Closing an energy window from both sides: 7 electrons in 7 orbitals of Cr(CO)₃⁺ with its Cr–C6 bond stretched to 2.50 Å

Cr(CO)₃⁺, trigonal planar at the metal, with its Cr–C6 bond stretched from 1.89 to 2.50 Å. It lies in the yz plane. Bond lengths in Å: C6–O7 1.15. We keep 7 electrons in 7 localized ROHF/6-31G orbitals of the quartet, and freeze the other 58. Filled in the mean field: 1 = πy(C6–O7), 2 = πx(C6–O7). Half filled: 3 = dxz(Cr), 4 = dz²(Cr), 5 = dyz(Cr). Empty: 6 = πx*(C6–O7), 7 = πy*(C6–O7).

H = Σ h_pq E_pq + ½ Σ (pq|rs)(E_pq E_rs − δ_qr E_ps), where E_pq = a_p†a_q + b_p†b_q, and a and b annihilate up and down electrons. Our bounds are for this finite model, defined by these rounded integrals, with h_pq = h_qp, (pq|rs) = (qp|rs) = (rs|pq) and all others zero. Repulsion integrals under 2 were replaced by their mean field. All energies are in millihartree.
h11 = −3049, h22 = −3048, h33 = −2539, h44 = −2404, h55 = −2416, h66 = −2475, h77 = −2471, h15 = −30, h17 = 224, h23 = −13, h26 = 228, h36 = 4, h57 = 5
(11|11) = 628, (11|22) = 575, (11|33) = 159, (11|44) = 152, (11|55) = 164, (11|66) = 492, (11|77) = 522, (22|22) = 627, (22|33) = 160, (22|44) = 153, (22|55) = 164, (22|66) = 527, (22|77) = 488, (33|33) = 761, (33|44) = 642, (33|55) = 634, (33|66) = 196, (33|77) = 201, (44|44) = 623, (44|55) = 592, (44|66) = 185, (44|77) = 191, (55|55) = 625, (55|66) = 199, (55|77) = 206, (66|66) = 568, (66|77) = 518, (77|77) = 562
(12|12) = 26, (15|15) = 2, (16|16) = 14, (17|17) = 150, (26|26) = 153, (27|27) = 14, (34|34) = 22, (35|35) = 24, (36|36) = 3, (45|45) = 16, (57|57) = 10, (67|67) = 23
(11|15) = 19, (11|17) = −116, (11|23) = 9, (11|26) = −100, (11|36) = −14, (11|57) = −33, (22|15) = 17, (22|17) = −98, (22|23) = 10, (22|26) = −116, (22|36) = −16, (22|57) = −29, (33|15) = −8, (33|17) = 27, (33|23) = −6, (33|26) = 28, (33|36) = 33, (33|57) = 57, (44|15) = −7, (44|17) = 25, (44|23) = −5, (44|26) = 26, (44|36) = 26, (44|57) = 52, (55|15) = −8, (55|17) = 27, (55|23) = −5, (55|26) = 27, (55|36) = 25, (55|57) = 54, (66|15) = 5, (66|17) = 11, (66|23) = 3, (66|26) = 18, (66|36) = −15, (66|57) = −27, (77|15) = 5, (77|17) = 20, (77|23) = 3, (77|26) = 12, (77|36) = −12, (77|57) = −30
(12|16) = −9, (12|27) = −8, (12|56) = −2, (12|67) = 18, (15|17) = −15, (15|26) = −13, (16|27) = 14, (16|67) = 4, (17|23) = −6, (17|26) = 123, (17|36) = 2, (17|57) = 3, (23|26) = −8, (26|36) = 2, (26|57) = 3, (27|67) = 4, (35|37) = 3, (36|57) = 4, (45|47) = 2, (56|67) = −2

We want a narrow window on the energy E of the lowest quartet. Is the lower bound or the trial state more at fault? The variational 2-RDM (two-electron reduced density matrix) lower bound, or bootstrap, is a semidefinite program. Its unknowns are the one- and two-body moments (expectation values), and it minimizes ⟨H⟩ under conditions that the true state meets. The moments that it finds, the minimizer, need not be those of any state. They can be taken real, and averaged over spin rotations and the changes of orbitals' signs that leave H unchanged. For an open shell, averaging over rotations makes the program smaller but the bound weaker. We start with the sum rules ⟨N⟩ = 7, ⟨E_pq N⟩ = 7⟨E_pq⟩ and ⟨S²⟩ = 15/4, and with ⟨O†O⟩ ≥ 0 for every O that removes two electrons (the P condition), adds two (Q) or moves one (G). At each step we try further conditions, going on to larger ones, up to a limit, if none gains much. We shortlist them by their results, and from that list keep the cheapest that gains at least three quarters as much as the best. We then try some larger trial states, and take the smallest that would gain more than that condition did. As if full CI were out of reach, we allow at most 333 coefficients.

For orbital 1, say, α1 = a1†a1, β1 = b1†b1, α1′ = 1 − α1, n1 = E11, m1 = 2 − n1, q1 = n1 − 1, S1 is its spin, and z1, s1 and d1 project on zero, single and double occupation. A configuration lists the number of electrons in each orbital. The upper bound comes from a cheap configuration-interaction (CI) trial state, here CI in the configurations 2211100, 1111111, 2011120, 0211102, 1111210, 0211120, 2011102 and 0211201, at −12410.067. Its main configurations, with their weights rounded down, are 2211100 95.5%, 1111111 1.9%, 2011120 1.2%, 0211102 1.2%, 0211201 0.02%. We start from the minimizer's likeliest configuration, and add others, now and later, in order of their gains in perturbation theory. Numbers are computed in floating point unless they are called proved. Proved bounds are rounded outwards. Unproved energies and gains can be off by 1 in their last digit, as we round them so that they add up. Working uses the printed numbers, an expectation value given without working uses the unrounded moments, and a 0 may be a small number rounded.

Step 1. P, Q and G give −12424.622, which leaves a gap of 14.555. We show a few of the moments, rounded, in units of 10⁻⁴. We mostly pick ones that differ a lot from the trial state's, or that a test below depends on.
moment | meaning | trial state | minimizer
q4 | excess electrons in dz²(Cr) | 0 | −34
z2 | πx(C6–O7) empty | 131 | 206
m2n6 | holes in πx(C6–O7) times electrons in πx*(C6–O7) | 709 | 1132
q4n7 | excess electrons in dz²(Cr) times electrons in πy*(C6–O7) | 0 | 164
S3·S7 | spin correlation of dxz(Cr) and πy*(C6–O7) | 0 | −172
S5·S7 | spin correlation of dyz(Cr) and πy*(C6–O7) | −1 | −332
E71E62 | electrons from πy(C6–O7) to πy*(C6–O7) and from πx(C6–O7) to πx*(C6–O7) | −2607 | −3169
Against the trial state, the minimizer changes the terms of H that move no electrons by +32.16. Among the others, it saves most on moving two electrons from πy(C6–O7) and πx(C6–O7) to πx*(C6–O7) and πy*(C6–O7) (−13.91), then an electron from πy(C6–O7) to πy*(C6–O7) (−9.37), then an electron from πx(C6–O7) to πx*(C6–O7) (−9.32).

Erdahl's T1 condition is ⟨O†O + OO†⟩ ≥ 0 for any sum O of products of three annihilators. The three-body terms cancel. T2 is like T1, but for products of a creator followed by two annihilators. The negative eigenvalues of the whole T1 matrix, over spin orbitals, add up to −4892 in those units, with most weight on products of the orbitals 256 (9%), 137 (8%), 157 (8%) and 246 (7%). Those of T2 add up to −15642, led by 5†17 (3%), 7†57 (3%), 3†26 (3%) and 7†56 (2%).

To find the numbered tests, we scan thousands of simple inequalities at the minimizer, and pick a few that it breaks, favouring short ones with a large estimated gain.

(1) X = n6 − m2, the electrons in πx(C6–O7) and πx*(C6–O7) less 2, takes integer values, so X² ≥ X.
⟨X⟩ = ⟨n6 − m2⟩ = 768 − 696 = 72
⟨X²⟩ = ⟨m2 + n6 + 2 z2 + 2 d6 − 2 m2n6⟩ = 696 + 768 + 2(206) + 2(206) − 2(1132) = 24
⟨½X(X − 1)⟩ = ½(24) − ½(72) = −24, which is impossible. The trial state gives 7.5. Mixing in 24/31.5 ≈ 76% of the trial state would repair it, so alone it can close at most that much of the gap.

(2) An orbital that is empty or doubly occupied acts as a spin ½ (Anderson's pseudospin), which adding a pair flips. W = ¼[(n4 − 1)(n7 − 1) − (E47² + E74²)] is a product of the pseudospins of dz²(Cr) and πy*(C6–O7). It is ¼ or −¾ if neither is singly occupied, and otherwise 0. So W ≤ ¼(1 − s4).
⟨¼(1 − s4) − W⟩ = ⟨¼ + ¼ q4 − ¼ s4 − ¼ q4n7 + ½ E74²⟩ = 2500 + ¼(−34) − ¼(9965) − ¼(164) + ½(−4) ≈ −43, which is impossible. The trial state gives 0.

T2′ extends T2 by letting each of its two squares add its own single annihilators, on any of the same orbitals, to O. Braces limit O to some orbitals. Three sets in braces give the orbitals for each of O's three factors. Doublet or quartet limits O to that spin. We can ask that a few orbitals have a positive reduced density matrix, with only the electron numbers and spins that the other orbitals can complete. Its higher moments are new unknowns, shared with any other condition on those orbitals.
A condition's cost is its number of Lagrange multipliers: one for an equation or inequality, and r(r + 1)/2 for each spin block with r rows, which makes 3724 for P, Q and G. Its least eigenvalue is that of its matrix at the current minimizer, in the moments' units, with a row for each distinct product of operators. Its gain is the rise in the bound when we add it and solve again. A density matrix has a row for each allowed state. Higher moments are chosen to make the least eigenvalue as large as possible, even where kept conditions share them.
To search for good orbitals for a type of condition, we estimate the gains of many choices, solve with up to three of the most promising, and list the best. Other candidates may just take the orbitals of a numbered test. In all we solve with 13 conditions, and list 8.
condition | cost | least eigenvalue | gain
(1) alone | 1 | – | 0.066
density matrix of {4,7} | 15 | −21 | 0.045
(1) for every choice of orbitals | 21 | – | 0.066
(2) for every choice of orbitals | 42 | – | 0.050
quartet T2 on {1,2,6,7} | 300 | −22 | 0.566
density matrices of {1,5,7}, {2,4,6} and {3,5,7} | 309 | −17 | 0.603
T2 on {1,4,5,7}†{2,3}{3,6} | 484 | −170 | 0.600
T2′ on {3,5}†{6,7}{1,2,5} | 744 | −132 | 0.475
We keep quartet T2 on {1,2,6,7}, and the gap falls to 13.989.

We can also lower the upper bound. The trial state has 24 coefficients, one for each spin-adapted configuration, and we try some with more.
trial state | coefficients | fall in energy
the same CI with 1011121 and 0111112 added | 32 | 6.351
CI with a fixed number of electrons in each group of orbitals (2 in {1,7}, 2 in {2,6}, 1 in {3}, 2 in {4,5}) | 50 | 8.268
CISD (up to two electrons moved from 2211100) | 165 | 4.454
CI with at most three singly occupied orbitals | 210 | −22.187
We move to the same CI with 1011121 and 0111112 added, at −12416.418, and the gap falls to 7.638.

Step 2.
moment | meaning | trial state | minimizer
d7 | πy*(C6–O7) doubly occupied | 153 | 193
S2·S4 | spin correlation of πx(C6–O7) and dz²(Cr) | 0 | 158
S3·S6 | spin correlation of dxz(Cr) and πx*(C6–O7) | 1 | −250
S5·S7 | spin correlation of dyz(Cr) and πy*(C6–O7) | −1 | −361
E71E62 | electrons from πy(C6–O7) to πy*(C6–O7) and from πx(C6–O7) to πx*(C6–O7) | −2925 | −3215

The negative eigenvalues of T1 add up to −5307, led by 157 (8%), 256 (8%), 137 (8%) and 246 (7%). Those of T2 add up to −16809, led by 7†57 (4%), 5†17 (3%), 3†26 (3%) and 7†56 (2%).

(3) The spin of πy*(C6–O7) can't pair fully with πy(C6–O7) and dyz(Cr) at once. They have spin j ≤ 1, and its product with a spin ½ is at least −(j + 1)/2. So S7·(S1 + S5) ≥ −s7.
⟨s7 + S1·S7 + S5·S7⟩ = 370 + (−207) + (−361) = −198, which is impossible. The trial state gives 77.

(4) While dz²(Cr) holds one electron, the other orbitals have spin 1 or 2, to make 3/2 in all. Then S4·S = ½(S² + S4² − (S − S4)²) is 5/4 or −¾. So S4·S ≤ (5/4) s4.
⟨S4·S⟩ = ⟨¾ s4 + S1·S4 + S2·S4 + S3·S4 + S4·S5 + S4·S6 + S4·S7⟩ = ¾(9971) + 139 + 158 + 2491 + 2463 + 135 + 152 ≈ 13016
⟨(5/4) s4 − S4·S⟩ = (5/4)(9971) − 13016 ≈ −552, which is impossible. The trial state gives 0.

We solve with 13 conditions, and list 8.
condition | cost | least eigenvalue | gain
(4) alone | 1 | – | 0.216
(4) for every choice of orbitals | 7 | – | 0.300
T1 on {4}{1,2}{6,7} | 46 | −178 | 0.226
density matrix of {1,5,7} | 103 | −7.9 | 0.400
T2′ on {4}†{1,2}{6,7} | 181 | −180 | 0.224
T1 on {1,3,5,7} | 220 | −87 | 0.391
density matrices of {1,5,7}, {2,4,6} and {3,5,7} | 309 | −18 | 0.555
T2 on {4,5,7}†{2,3}{3,4,6} | 681 | −178 | 0.456
We keep the density matrices of {1,5,7}, {2,4,6} and {3,5,7}, and the gap falls to 7.083.

trial state | coefficients | fall in energy
the same CI with 1211101 and 2111110 added | 40 | 2.219
the same CI with 1211101, 2111110, 0011122 and 2021110 added | 42 | 3.042
CI with a fixed number of electrons in each group of orbitals (2 in {1,7}, 2 in {2,6}, 1 in {3}, 2 in {4,5}) | 50 | 1.917
the same CI with 1211101, 2111110, 0011122, 2021110, 1121101, 0111211, 1011220 and 2211001 added | 52 | 3.237
We move to the same CI with 1211101 and 2111110 added, at −12418.637, and the gap falls to 4.864.

Step 3.
moment | meaning | trial state | minimizer
z1 | πy(C6–O7) empty | 162 | 189
S1·S4 | spin correlation of πy(C6–O7) and dz²(Cr) | 1 | 169
S3·S6 | spin correlation of dxz(Cr) and πx*(C6–O7) | 1 | −375
S4·S7 | spin correlation of dz²(Cr) and πy*(C6–O7) | 0 | 140
E71E62 | electrons from πy(C6–O7) to πy*(C6–O7) and from πx(C6–O7) to πx*(C6–O7) | −2931 | −3223
Against the trial state, the minimizer changes the terms of H that move no electrons by +11.72. Among the others, it saves most on moving two electrons from πy(C6–O7) and πx(C6–O7) to πx*(C6–O7) and πy*(C6–O7) (−7.25), then a pair from πy(C6–O7) to πy*(C6–O7) (−3.56), then a pair from πx(C6–O7) to πx*(C6–O7) (−3.43).

The negative eigenvalues of T1 add up to −3635, led by 236 (11%), 147 (11%), 137 (9%) and 256 (9%). Those of T2 add up to −12287, led by 6†36 (5%), 3†26 (5%), 6†37 (3%) and 4†17 (3%).

(5) This tests the spins and occupations of πy(C6–O7), dz²(Cr) and πy*(C6–O7) with the T1 operators u = a1b4a7, v = a1a4b7 and w = b1a4a7, writing (u,v) for ⟨u†v + vu†⟩.
(u,u) = ⟨α1β4α7 + α1′β4′α7′⟩ = ⟨α1′ − α1′β4 − α1′α7 + β4α7⟩ = 345 − 232 − 336 + 135 = −88, which is already impossible
(v,v) = ⟨α1α4β7 + α1′α4′β7′⟩ = ⟨α1′ − α1′α4 − α1′β7 + α4β7⟩ = 345 − 119 − 195 + 135 = 166
(w,w) = ⟨β1α4α7 + β1′α4′α7′⟩ = ⟨β1′ − β1′α4 − β1′α7 + α4α7⟩ = 345 − 232 − 195 + 228 = 146
(u,v) = ⟨−a4†b7†b4a7⟩ = 93
(u,w) = ⟨−a1†b4†b1a4⟩ = 112
(v,w) = ⟨−a1†b7†b1a7⟩ = −141
For O = 2u − v − w, (O,O) = 4(−88) + 166 + 146 − 4(93) − 4(112) + 2(−141) = −1142, which is impossible. The trial state gives 39.

(6) W = S1·S7 − S1·S4 vanishes unless πy(C6–O7) has an unpaired electron. If only orbital 7 has one too, W ≥ −¾, and if only 4 has, W ≥ −¼. If both have, W is 0 in the quartet and ±½√3 in the doublets. So, rounding down, W ≥ −⅞ s1.
⟨⅞ s1 + S1·S7 − S1·S4⟩ = ⅞(313) + (−212) − 169 ≈ −107, which is impossible. The trial state gives 49.

We solve with 14 conditions, and list 9.
condition | cost | least eigenvalue | gain
T1 on {1,4,7} | 37 | −191 | 0.096
density matrix of {1,4,7} | 103 | −19 | 0.098
(5) for every choice of orbitals | 105 | – | 0.130
(6) for every choice of orbitals | 210 | – | 0.097
T1 on {1,4,5,7} | 220 | −192 | 0.166
density matrices of {1,4,7}, {2,3,6}, {3,4,6} and {4,5,7} | 412 | −19 | 0.465
T2 on {4,5,7}†{2,3}{3,4,6} | 681 | −101 | 0.347
T1 on {2,6}{1,5,7}{3,4,6,7} | 1136 | −190 | 0.848
quartet T2 on {1,2,3,6,7} | 1275 | −134 | 0.284
We keep T1 on {2,6}{1,5,7}{3,4,6,7}, and the gap falls to 4.016.

trial state | coefficients | fall in energy
the same CI with 0011122 and 2021110 added | 42 | 0.823
the same CI with 0011122, 2021110, 1121101 and 0111211 added | 50 | 0.950
the same CI with 0011122, 2021110, 1121101, 0111211, 1011220, 2211001, 1211200 and 2111011 added | 57 | 1.057
We move to the same CI with 0011122, 2021110, 1121101 and 0111211 added, at −12419.587, and the gap falls to 3.066.

Step 4.
moment | meaning | trial state | minimizer
m1n7 | holes in πy(C6–O7) times electrons in πy*(C6–O7) | 936 | 1048
m2n6 | holes in πx(C6–O7) times electrons in πx*(C6–O7) | 949 | 1064
S3·S7 | spin correlation of dxz(Cr) and πy*(C6–O7) | 1 | −47
S5·S7 | spin correlation of dyz(Cr) and πy*(C6–O7) | 0 | −54
E71E62 | electrons from πy(C6–O7) to πy*(C6–O7) and from πx(C6–O7) to πx*(C6–O7) | −3005 | −3176

The negative eigenvalues of T1 add up to −1073, led by 157 (14%), 236 (12%), 156 (7%) and 237 (6%). Those of T2 add up to −3959, led by 5†26 (4%), 3†17 (4%), 2†15 (3%) and 1†23 (3%).

(7) X = β4 + α6 + α7 − α1′ − α2′ takes integer values, so X(X − 1) ≥ 0.
⟨½X(X − 1)⟩ = ⟨α1′ + α2′ + α1′α2′ − α1′β4 − α1′α6 − α1′α7 − α2′β4 − α2′α6 − α2′α7 + β4α6 + β4α7 + α6α7⟩ = 342 + 342 + 60 − 180 − 72 − 332 − 174 − 334 − 67 + 172 + 168 + 65 = −10, which is impossible. The trial state gives 1.

We solve with 19 conditions, and list 9.
condition | cost | least eigenvalue | gain
(7) alone | 1 | – | 0.016
quartet T2 on {1,2,5,7} | 300 | −3.7 | 0.017
density matrices of {1,4,7}, {3,5,6} and {4,5,7} | 309 | −2.4 | 0.094
density matrices of {1,4,7}, {2,3,6}, {3,4,6} and {4,5,7} | 412 | −2.4 | 0.103
T1 on {1,4,5,6,7} | 875 | −23 | 0.077
T1 on {3,7}{1,2,3,4}{4,5,6,7} | 1609 | −77 | 0.148
T1 on {1,2,3,5,6,7} | 2695 | −86 | 0.283
quartet T2 on {2,3,5,6,7}†{1,3,5,6,7}{2,3,5,6,7} | 2850 | −26 | 0.101
T2′ on {1,2,6,7} | 2928 | −14 | 0.499
We keep T2′ on {1,2,6,7}, and the gap falls to 2.567.

trial state | coefficients | fall in energy
the same CI with 2211001 and 1011220 added | 52 | 0.068
the same CI with 2211001, 1011220, 1211200 and 2111011 added | 57 | 0.107
the same CI with 2211001, 1011220, 1211200, 2111011, 0011221, 1021111, 1211002 and 2201011 added | 64 | 0.151
The condition gained more, so the trial state stays.

Step 5.
moment | meaning | trial state | minimizer
S1·S3 | spin correlation of πy(C6–O7) and dxz(Cr) | 1 | 41
S2·S3 | spin correlation of πx(C6–O7) and dxz(Cr) | 0 | 49
S3·S6 | spin correlation of dxz(Cr) and πx*(C6–O7) | 0 | −58
E62² | a pair from πx(C6–O7) to πx*(C6–O7) | −2426 | −2535
E71E62 | electrons from πy(C6–O7) to πy*(C6–O7) and from πx(C6–O7) to πx*(C6–O7) | −3005 | −3087
Against the trial state, the minimizer changes the terms of H that move no electrons by +5.77. Among the others, it saves most on moving two electrons from πy(C6–O7) and πx(C6–O7) to πx*(C6–O7) and πy*(C6–O7) (−2.10), then a pair from πx(C6–O7) to πx*(C6–O7) (−1.68), then a pair from πy(C6–O7) to πy*(C6–O7) (−1.54).

The negative eigenvalues of T1 add up to −1057, led by 157 (10%), 236 (9%), 156 (5%) and 237 (5%). Those of T2 add up to −4063, led by 5†26 (3%), 3†17 (3%), 3†26 (3%) and 2†23 (2%).

(8) Let T = S3 + S4, the spin of dxz(Cr) and dz²(Cr), and R = S − T. They must couple to spin 3/2, so T·S = ½(S² + T² − R²) is 0 if T² = 0, and otherwise has these ranges: T² = ¾, −¾ to 5/4; T² = 2, −3/2 to 5/2. So 1 + 2 T² − 2 T·S ≥ 0.
⟨T·R⟩ = ⟨S1·S3 + S2·S3 + S3·S5 + S3·S6 + S3·S7 + S1·S4 + S2·S4 + S4·S5 + S4·S6 + S4·S7⟩ = 41 + 49 + 2491 + (−58) + (−33) + 29 + 8 + 2492 + 7 + 10 = 5036
With T·S = T² + T·R, ⟨1 + 2 T² − 2 T·S⟩ = ⟨1 − 2 T·R⟩ = 10000 − 2(5036) = −72, which is impossible. The trial state gives 0.

We solve with 11 conditions, and list 7.
condition | cost | least eigenvalue | gain
(8) alone | 1 | – | 0.032
(8) for every choice of orbitals | 21 | – | 0.044
T1 on {1,3,5,6,7} | 875 | −32 | 0.089
T2′ on {1,3,4}†{1,2,6}{2,6,7} | 1656 | −18 | 0.059
T1 on {1,2,3,5,6,7} | 2695 | −74 | 0.326
T1 on {1,5,6}{1,2,4,7}{2,3,6,7} | 3063 | −67 | 0.277
quartet T2 on {1,2,3,5,6,7} | 4095 | −26 | 0.138
We keep T1 on {1,2,3,5,6,7}, and the gap falls to 2.241.

trial state | coefficients | fall in energy
the same CI with 2211001 and 1011220 added | 52 | 0.068
the same CI with 2211001, 1011220, 1211200 and 2111011 added | 57 | 0.107
the same CI with 2211001, 1011220, 1211200, 2111011, 0011221, 1021111, 1211002 and 2201011 added | 64 | 0.151
The condition gained more, so the trial state stays.

Step 6.
moment | meaning | trial state | minimizer
m1n7 | holes in πy(C6–O7) times electrons in πy*(C6–O7) | 936 | 1002
m2n6 | holes in πx(C6–O7) times electrons in πx*(C6–O7) | 949 | 1022
S1·S4 | spin correlation of πy(C6–O7) and dz²(Cr) | 1 | 32
S5·S7 | spin correlation of dyz(Cr) and πy*(C6–O7) | 0 | −34
E71E62 | electrons from πy(C6–O7) to πy*(C6–O7) and from πx(C6–O7) to πx*(C6–O7) | −3005 | −3084

The negative eigenvalues of T1 add up to −228, led by 147 (12%), 234 (6%), 246 (6%) and 334 (6%). Those of T2 add up to −866, led by 4†17 (3%), 4†34 (3%), 6†34 (3%) and 3†34 (2%).

(9) This tests the amplitude for moving two electrons from πx(C6–O7) and πx*(C6–O7) to πy(C6–O7) and πy*(C6–O7) with the T1 operators u = a1b4a7 and v = a2b4a6.
(u,u) = ⟨α1β4α7 + α1′β4′α7′⟩ = ⟨α1′ − α1′β4 − α1′α7 + β4α7⟩ = 329 − 174 − 318 + 162 = −1, which is already impossible
(v,v) = ⟨α2β4α6 + α2′β4′α6′⟩ = ⟨α2′ − α2′β4 − α2′α6 + β4α6⟩ = 331 − 167 − 321 + 164 = 7
(u,v) = ⟨a1†a7†a6a2⟩ = −6
For O = u + v, (O,O) = −1 + 7 + 2(−6) = −6, which is impossible. The trial state gives 2. So alone it can close at most 6/8 ≈ 75% of the gap.

We solve with 14 conditions, and list 9.
condition | cost | least eigenvalue | gain
(9) alone | 1 | – | 0.008
T1 on {4}{1,2}{6,7} | 46 | −15 | 0.031
T1 on {1,2,4,6,7} | 875 | −15 | 0.031
T2 on {3,4}†{2,5,7}{1,3,4,6} | 1476 | −20 | 0.061
density matrices of {1,3,4,7} and {1,4,5,7} | 1626 | −0.55 | 0.060
T1 on {1,5,6}{1,2,4,7}{2,3,6,7} | 3063 | −15 | 0.040
T2′ on {3,4,5,6,7}†{3,4,5,6}{3,4,5,6} | 4560 | −24 | 0.023
all of T1 | 6958 | −18 | 0.061
T2 on {1,2,3,4,6,7}†{1,3,4,5,6}{1,2,3,4,5,7} | 42240 | −33 | 0.147
The last addition has cut the gain of T1 on {1,5,6}{1,2,4,7}{2,3,6,7} from 0.277 to 0.040. We keep T2 on {1,2,3,4,6,7}†{1,3,4,5,6}{1,2,3,4,5,7}, and the gap falls to 2.094.

trial state | coefficients | fall in energy
the same CI with 2211001 and 1011220 added | 52 | 0.068
the same CI with 2211001, 1011220, 1211200 and 2111011 added | 57 | 0.107
the same CI with 2211001, 1011220, 1211200, 2111011, 0011221, 1021111, 1211002 and 2201011 added | 64 | 0.151
We move to the same CI with 2211001, 1011220, 1211200, 2111011, 0011221, 1021111, 1211002 and 2201011 added, at −12419.738, and the gap falls to 1.943.

We stop here, as the conditions have grown too costly.

These six additions cost 49608. Leaving out each addition in turn would lose 0.000, 0.002, 0.000, 0.418, 0.096 and 0.147. So T1 on {2,6}{1,5,7}{3,4,6,7}, for one, could now be dropped. For comparison, with the last trial state, P, Q and G would leave 2.574 with all of T1 at a cost of 6958, or 0.813 with all of T2′ at a cost of 74781.

For the member of the multiplet with Sz = S, which S₊ annihilates, instead of the average over rotations, P, Q and G alone would cost 10675 and leave an energy gap of 2.603.

For the conditions that we kept, the Lagrange multipliers write H as a constant plus terms with nonnegative expectation values (a sum-of-squares certificate, too long to print). Rounding them and the trial state, checking in exact arithmetic and rounding the result outwards proves −12421.681 ≤ E ≤ −12419.737.
Evaluating the certificate in the trial state shows where the remaining gap is, rounded so as to add up: 0.017 in P, 0.092 in Q, 1.207 in G, 0.013 in the density matrices of {1,5,7}, {2,4,6} and {3,5,7}, 0.366 in T2′ on {1,2,6,7}, 0.094 in T1 on {1,2,3,5,6,7} and 0.154 in T2 on {1,2,3,4,6,7}†{1,3,4,5,6}{1,2,3,4,5,7}. The other conditions have under 0.001 each. Full CI, which is affordable here, gives −12419.779, so 0.041 of the gap is the trial state's own error.